A quantum dot of eleven unit cubes in two layers

Layer 1:
· A B ·
C D E F
G · · ·

Layer 2:
· · · ·
H I J ·
K · · ·

Layers are stacked along z, with x to the right and y up the page. Bound the lowest eigenvalue λ of the continuum −∇² in the union of A to K, with ψ = 0 on its surface. Then bound the probabilities of some well-occupied cubes.

Bounds, including those on probabilities, are rounded outwards (lower ones down, upper ones up). Gaps and the probabilities' ranges come from the printed bounds.

Enlarging the dot lowers λ, so the enclosing 4×3×2 box gives λ ≥ π²(1/16 + 1/9 + 1/4) ≥ 4.180. The ball of the same volume 11, with a radius just under 1.3797, lies lower too (Faber–Krahn), so λ ≥ π²/1.3797² ≥ 5.184. Along a wall-to-wall chord of length ℓ, the kinetic energy is at least π²/ℓ² per unit probability. Summed over the axis-parallel chords through a point, 1/ℓ² is 1/16 + 1/4 + 1/4 = 9/16 in C, D and E; 1/9 + 1/4 + 1/4 = 11/18 in H; 1/9 + 1/4 + 1 = 49/36 in I and J; 1/4 + 1/4 + 1 = 3/2 in A, B, G and K; 1/16 + 1 + 1 = 33/16 in F. So λ ≥ 9π²/16 ≥ 5.551.

A plane section, which costs at least its own lowest level (certified separately), can replace two of the chords. Each cube then pays for its section and for the chord normal to it.

normal | sections and their lower bounds | a cheapest cube | λ ≥
x | CGHK 4.93; ADI, BEJ 9.58; F 19.73 | C: 4.93 + π²/16 | 5.54
y | CDEFHIJ 3.49; AB, GK 12.33 | C: 3.49 + π²/4 | 5.95
z | ABCDEFG 4.46; HIJK 9.35 | C: 4.46 + π²/4 | 6.92

The inscribed 3×1×2 box CDEHIJ gives λ ≤ 49π²/36 ≤ 13.44. A better trial state mixes the normalized ground states of four boxes, each extended by zero: u₁ on CDEHIJ (3×1×2, level 13.44), u₂ on ABDE (2×2×1, level 14.81), u₃ on CGHK (1×2×2, level 14.81) and u₄ on CDEF (4×1×1, level 20.36). Where they overlap, (∫uᵢuⱼ, ∫∇uᵢ·∇uⱼ) is (0.291, 1.77) for u₁u₂; (0.214, 1.30) for u₁u₃; (0.535, 6.92) for u₁u₄; (0.510, 6.59) for u₂u₄; (0.0865, 0.480) for u₃u₄. These are rounded to the safe side, and ψ = 10u₁ + 6u₂ + 4u₃ − u₄ has ∫ψ² ≥ 187.528 and ∫|∇ψ|² ≤ 2229.56, so λ ≤ 11.89.

Hersch's method gives each shared face its own number p, and adds p∫ψ² over that face to the energy on one side and −p∫ψ² on the other, which changes nothing in total. Each cube then separates into intervals with these Robin coefficients at their ends (∞ at walls), and λ is at least the lowest cube's level. The table gives each interval's two coefficients and its ground state, with rounded constants and coordinates measured within the cube, and adds up the exact levels, each rounded down.

cube | x ends: ground state | y | z | level ≥
A | (∞, 0.6): sin(1.88x) | (−1.9, ∞): sinh(1.80(1−y)) | (∞, ∞): sin(πz) | 3.53 − 3.24 + 9.86 = 10.15
B | (−0.6, ∞): sin(1.05(1−x)) | (−1.3, ∞): sinh(0.978(1−y)) | (∞, ∞): sin(πz) | 1.10 − 0.96 + 9.86 = 10.00
C | (∞, −0.2): sin(1.43x) | (1.7, ∞): sin(2.22(1−y)) | (∞, 0.2): sin(1.69z) | 2.05 + 4.94 + 2.85 = 9.84
D | (0.2, 0.4): cos(0.750x − 0.26) | (∞, 1.9): sin(2.27y) | (∞, 1): sin(2.03z) | 0.56 + 5.14 + 4.11 = 9.81
E | (−0.4, 3.1): sin(0.866(1−x) + 0.27) | (∞, 1.3): sin(2.12y) | (∞, 1.4): sin(2.15z) | 0.74 + 4.49 + 4.61 = 9.84
F | (−3.1, ∞): sinh(3.09(1−x)) | (∞, ∞): sin(πy) | (∞, ∞): sin(πz) | −9.54 + 9.86 + 9.86 = 10.18
G | (∞, ∞): sin(πx) | (∞, −1.7): sinh(1.55y) | (∞, 0.1): sin(1.63z) | 9.86 − 2.42 + 2.66 = 10.10
H | (∞, 0.3): sin(1.74x) | (1.6, ∞): sin(2.20(1−y)) | (−0.2, ∞): sin(1.43(1−z)) | 3.03 + 4.83 + 2.05 = 9.91
I | (−0.3, 0.4): sinh(0.139(1−x) + 0.36) | (∞, ∞): sin(πy) | (−1, ∞): (1−z) | −0.02 + 9.86 = 9.84
J | (−0.4, ∞): sin(1.26(1−x)) | (∞, ∞): sin(πy) | (−1.4, ∞): sinh(1.14(1−z)) | 1.59 + 9.86 − 1.31 = 10.14
K | (∞, ∞): sin(πx) | (∞, −1.6): sinh(1.43y) | (−0.1, ∞): sin(1.50(1−z)) | 9.86 − 2.04 + 2.26 = 10.08

Hence λ ≥ 9.81, set by D, which beats the planes' 6.92. Subdividing tightens this. Each row below uses the optimal p on its grid for the lower bound, and Rayleigh–Ritz with piecewise triquadratic functions for the upper one. Graded parts grow as 1:3:5 from both ends.

parts per side | numbers p | functions | lower | upper | gap/upper | time
1 | 14 | 29 | 9.90 | 11.26 | 12% | 10 ms
2 equal | 188 | 435 | 10.29 | 11.07 | 7.0% | 30 ms
4 equal | 1808 | 4487 | 10.61 | 10.98 | 3.4% | 0.3 s
4 graded | 1808 | 4487 | 10.70 | 10.96 | 2.4% | 0.4 s
6 graded | 6444 | 16379 | 10.81 | 10.94 | 1.2% | 2.4 s

Add a potential ±v where the ground state has probability P. As a trial state it gives λ(±v) ≤ λ ± vP, so with λ ≤ 10.94, Hersch's lower bounds on λ(+v) and λ(−v) confine P.

place | v | λ(+v) ≥ | λ(−v) ≥ | proved range of P | best trial state
D | 5 | 11.79 | 8.65 | 17.0% to 45.8% | 30.7%
E | 5 | 11.10 | 9.17 | 3.2% to 35.4% | 15.3%
I | 5 | 11.20 | 9.68 | 5.2% to 25.2% | 13.8%